Bounds on LiHe₂H⁶⁺ (line with spacings R, 2R/3 and R, R = 1.25 bohr) carried over from other molecules

Two electrons move in the continuum around fixed nuclei: He(1), Li, H and He(2) lie on a line in that order, with spacings R, 2R/3 and R, where R = 1.25. In atomic units Ĥ = h₁ + h₂ + 1/r₁₂, with h = −∇²/2 − 2/r_He(1) − 3/r_Li − 1/r_H − 2/r_He(2). Energies omit the nuclear repulsion, 3/0.8333 + 2/1.25 + 6/1.25 + 2/2.0833 + 6/2.0833 + 4/3.3333 ≈ 15.040. The point group is C∞v, of whose rotations about the z axis only multiples of 45° are used to sort the states. How well do certified results for other charges and sizes bound the energy E of its lowest singlet and triplet, with no new integral?

Bounds are rounded outwards (lower ones down, upper ones up), with L/κ and its weighted sum rounded down and the cost of missing charge up. Percentages come from the printed numbers.

Let another molecule have the certified lower bound L, and fit on some of these centres when enlarged κ times. Scaling gives κT − ΣZ/r + 1/r₁₂ ≥ L/κ with its charges Z, where T is the kinetic energy. From a library of solved molecules of comparable charge and size, a linear program picks some, with weights w that use no more repulsion than Ĥ has (Σw ≤ 1), and leave a share t = 1 − Σwκ ≥ 0 of T. If charges totalling z are missing once w is rounded down, they and tT are bounded like a hydrogenic atom, which costs z²/t for singlets and 5z²/(8t) for triplets. Then E is at least Σ wL/κ less that cost. Each row names a molecule, its charges and the centres that it is put on, and κ is the first two centres' distance here over that in the molecule (rounded up if irrational).

singlets of diatomics | L | κ | Z at He(1) | Z at Li | Z at H | Z at He(2) | L/κ | w
Li₂⁴⁺ (3, 3) on Li, He(2) | −10.670 | 2.083333/3 ≈ 25/36 | 0 | 3 | 0 | 3 | −15.365 | 0.6
B₂⁸⁺ (5, 5) on He(1), Li | −34.558 | 1.25/1 = 1.25 | 5 | 5 | 0 | 0 | −27.647 | 0.2
C₂¹⁰⁺ (6, 6) on He(1), H | −44.857 | 2.083333/1.25 ≈ 5/3 | 6 | 0 | 6 | 0 | −26.915 | 1/6
C₂¹⁰⁺ (6, 6) on Li, He(2) | −44.857 | 2.083333/1.25 ≈ 5/3 | 0 | 6 | 0 | 6 | −26.915 | 1/30
weighted sum |  | 1 | 2 | 3 | 1 | 2 | −20.1314 | 1

No charge is missing, so E ≥ −20.1314.

singlets of up to three centres | L | κ | Z at He(1) | Z at Li | Z at H | Z at He(2) | L/κ | w
Li₂H⁵⁺ (1, 3, 3) on H, Li, He(1) | −13.981 | 0.833333/1 ≈ 5/6 | 3 | 3 | 1 | 0 | −16.778 | 0.3
Li₂He⁶⁺ (2, 3, 3) on H, Li, He(1) | −15.638 | 0.833333/1 ≈ 5/6 | 3 | 3 | 2 | 0 | −18.766 | 0.2
Li₂H⁵⁺ (3, 1, 3) on Li, H, He(2) | −12.742 | 0.833333/1 ≈ 5/6 | 0 | 3 | 1 | 3 | −15.291 | 0.3
B₂⁸⁺ (5, 5) on He(1), He(2) | −29.508 | 3.333333/2 ≈ 5/3 | 5 | 0 | 0 | 5 | −17.705 | 0.1
C₂¹⁰⁺ (6, 6) on Li, He(2) | −44.857 | 2.083333/1.25 ≈ 5/3 | 0 | 6 | 0 | 6 | −26.915 | 0.1
weighted sum |  | 1 | 2 | 3 | 1 | 2 | −17.8359 | 1

No charge is missing, so E ≥ −17.8359.

singlets of up to four centres | L | κ | Z at He(1) | Z at Li | Z at H | Z at He(2) | L/κ | w
Li₂H₂⁶⁺ (3, 1, 3, 1) on He(2), H, Li, He(1) | −14.659 | 1.25/1.25 = 1 | 1 | 3 | 1 | 3 | −14.659 | 0.5
Li₂H₂⁶⁺ (3, 3, 1, 1) on He(1), Li, H, He(2) | −16.029 | 1.25/1.25 = 1 | 3 | 3 | 1 | 1 | −16.029 | 0.5
weighted sum |  | 1 | 2 | 3 | 1 | 2 | −15.3440 | 1

No charge is missing, so E ≥ −15.3440. From above, the library's best singlet trial function for this shape, that of LiHeH₂⁵⁺ (2, 3, 1, 1) on He(1), Li, H, He(2), with κ = 1, has T ≤ 7.484, 1/r₁₂ ≤ 1.568 and Σ1/r ≥ 1.731 at He(1), 5.368 at Li, 2.383 at H and 0.962 at He(2), so E ≤ 7.484 + (1.568 − 2·1.731 − 3·5.368 − 2.383 − 2·0.962) ≤ −14.821.

triplets of diatomics | L | κ | Z at He(1) | Z at Li | Z at H | Z at He(2) | L/κ | w
BeLi⁵⁺ (4, 3) on He(1), H | −14.909 | 2.083333/2.5 ≈ 5/6 | 4 | 0 | 3 | 0 | −17.891 | 0.139
BeLi⁵⁺ (4, 3) on Li, He(2) | −14.909 | 2.083333/2.5 ≈ 5/6 | 0 | 4 | 0 | 3 | −17.891 | 0.591
B₂⁸⁺ (5, 5) on He(1), Li | −34.001 | 1.25/1 = 1.25 | 5 | 5 | 0 | 0 | −27.201 | 0.126
B₂⁸⁺ (5, 5) on He(1), He(2) | −29.508 | 3.333333/2 ≈ 5/3 | 5 | 0 | 0 | 5 | −17.705 | 0.045
C₂¹⁰⁺ (6, 6) on He(1), H | −44.837 | 2.083333/1.25 ≈ 5/3 | 6 | 0 | 6 | 0 | −26.903 | 0.08
C₂¹⁰⁺ (6, 6) on He(1), H | −43.352 | 2.083333/1.5 ≈ 25/18 | 6 | 0 | 6 | 0 | −31.214 | 0.016
weighted sum |  | 3587/3600 | 1.987 | 2.994 | 0.993 | 1.998 | −19.9362 | 0.997

With z = 0.013 + 0.006 + 0.007 + 0.002 and t = 13/3600, E ≥ −19.9362 − 0.1357 = −20.0719.

triplets of up to three centres | L | κ | Z at He(1) | Z at Li | Z at H | Z at He(2) | L/κ | w
Li₂He⁶⁺ (2, 3, 3) on H, Li, He(1) | −15.203 | 0.833333/1 ≈ 5/6 | 3 | 3 | 2 | 0 | −18.244 | 0.468
Be₂H⁷⁺ (4, 1, 4) on Li, H, He(2) | −21.650 | 0.833333/0.8 ≈ 25/24 | 0 | 4 | 1 | 4 | −20.784 | 0.062
LiHe³⁺ (3, 2) on Li, He(2) | −7.841 | 2.083333/3 ≈ 25/36 | 0 | 3 | 0 | 2 | −11.292 | 0.186
Li₂⁴⁺ (3, 3) on Li, He(2) | −10.670 | 2.083333/3 ≈ 25/36 | 0 | 3 | 0 | 3 | −15.365 | 0.006
Be₂⁶⁺ (4, 4) on He(1), He(2) | −18.805 | 3.333333/2.5 ≈ 4/3 | 4 | 0 | 0 | 4 | −14.104 | 0.148
C₂¹⁰⁺ (6, 6) on Li, He(2) | −44.837 | 2.083333/1.25 ≈ 5/3 | 0 | 6 | 0 | 6 | −26.903 | 0.127
weighted sum |  | 11963/12000 | 1.996 | 2.99 | 0.998 | 1.992 | −17.5234 | 0.997

With z = 0.004 + 0.01 + 0.002 + 0.008 and t = 37/12000, E ≥ −17.5234 − 0.1168 = −17.6402.

triplets of up to four centres | L | κ | Z at He(1) | Z at Li | Z at H | Z at He(2) | L/κ | w
LiH₃⁴⁺ (1, 3, 1, 1) on He(1), Li, H, He(2) | −9.276 | 1.25/1.5 = 5/6 | 1 | 3 | 1 | 1 | −11.132 | 1/6
BH₃⁶⁺ (1, 5, 1, 1) on He(1), Li, H, He(2) | −19.938 | 1.25/1.25 = 1 | 1 | 5 | 1 | 1 | −19.938 | 1/6
Li₃H⁸⁺ (3, 3, 1, 3) on He(1), Li, H, He(2) | −19.060 | 1.25/1 = 1.25 | 3 | 3 | 1 | 3 | −15.248 | 4/9
Li₃He⁹⁺ (3, 3, 2, 3) on He(1), Li, H, He(2) | −21.789 | 1.25/1 = 1.25 | 3 | 3 | 2 | 3 | −17.432 | 1/9
weighted sum |  | 1 | 2 | 3 | 1 | 2 | −13.8922 | 8/9

No charge is missing, so E ≥ −13.8922. From above, the library's best triplet trial function for this shape, that of LiHeH₂⁵⁺ (2, 3, 1, 1) on He(1), Li, H, He(2), with κ = 1, has T ≤ 7.231, 1/r₁₂ ≤ 0.770 and Σ1/r ≥ 2.816 at He(1), 3.866 at Li, 1.933 at H and 0.852 at He(2), so E ≤ 7.231 + (0.770 − 2·2.816 − 3·3.866 − 1.933 − 2·0.852) ≤ −12.866.

Solving this system directly shows the losses. In brackets is each bound's distance from the direct upper bound, relative to the ionization energy (the ion's ground energy, from a separate trial function, less this level's upper bound: −8.277 + 14.836 = 6.559 for ¹Σ⁺, −8.277 + 12.991 = 4.714 for ³Σ⁺):

spin | direct enclosure | direct, without electron repulsion | carried lower bounds | carried upper bound
singlet | [−14.8363711, −14.8362892] | −16.578 (27%) | −20.1314 (81%), −17.8359 (46%), −15.3440 (7.7%) | −14.821 (0.23%)
triplet | [−12.99348, −12.99119] | −13.760 (16%) | −20.0719 (150%), −17.6402 (99%), −13.8922 (19%) | −12.866 (2.7%)

The carried bounds alone put the triplet at least 0.9288 above the singlet.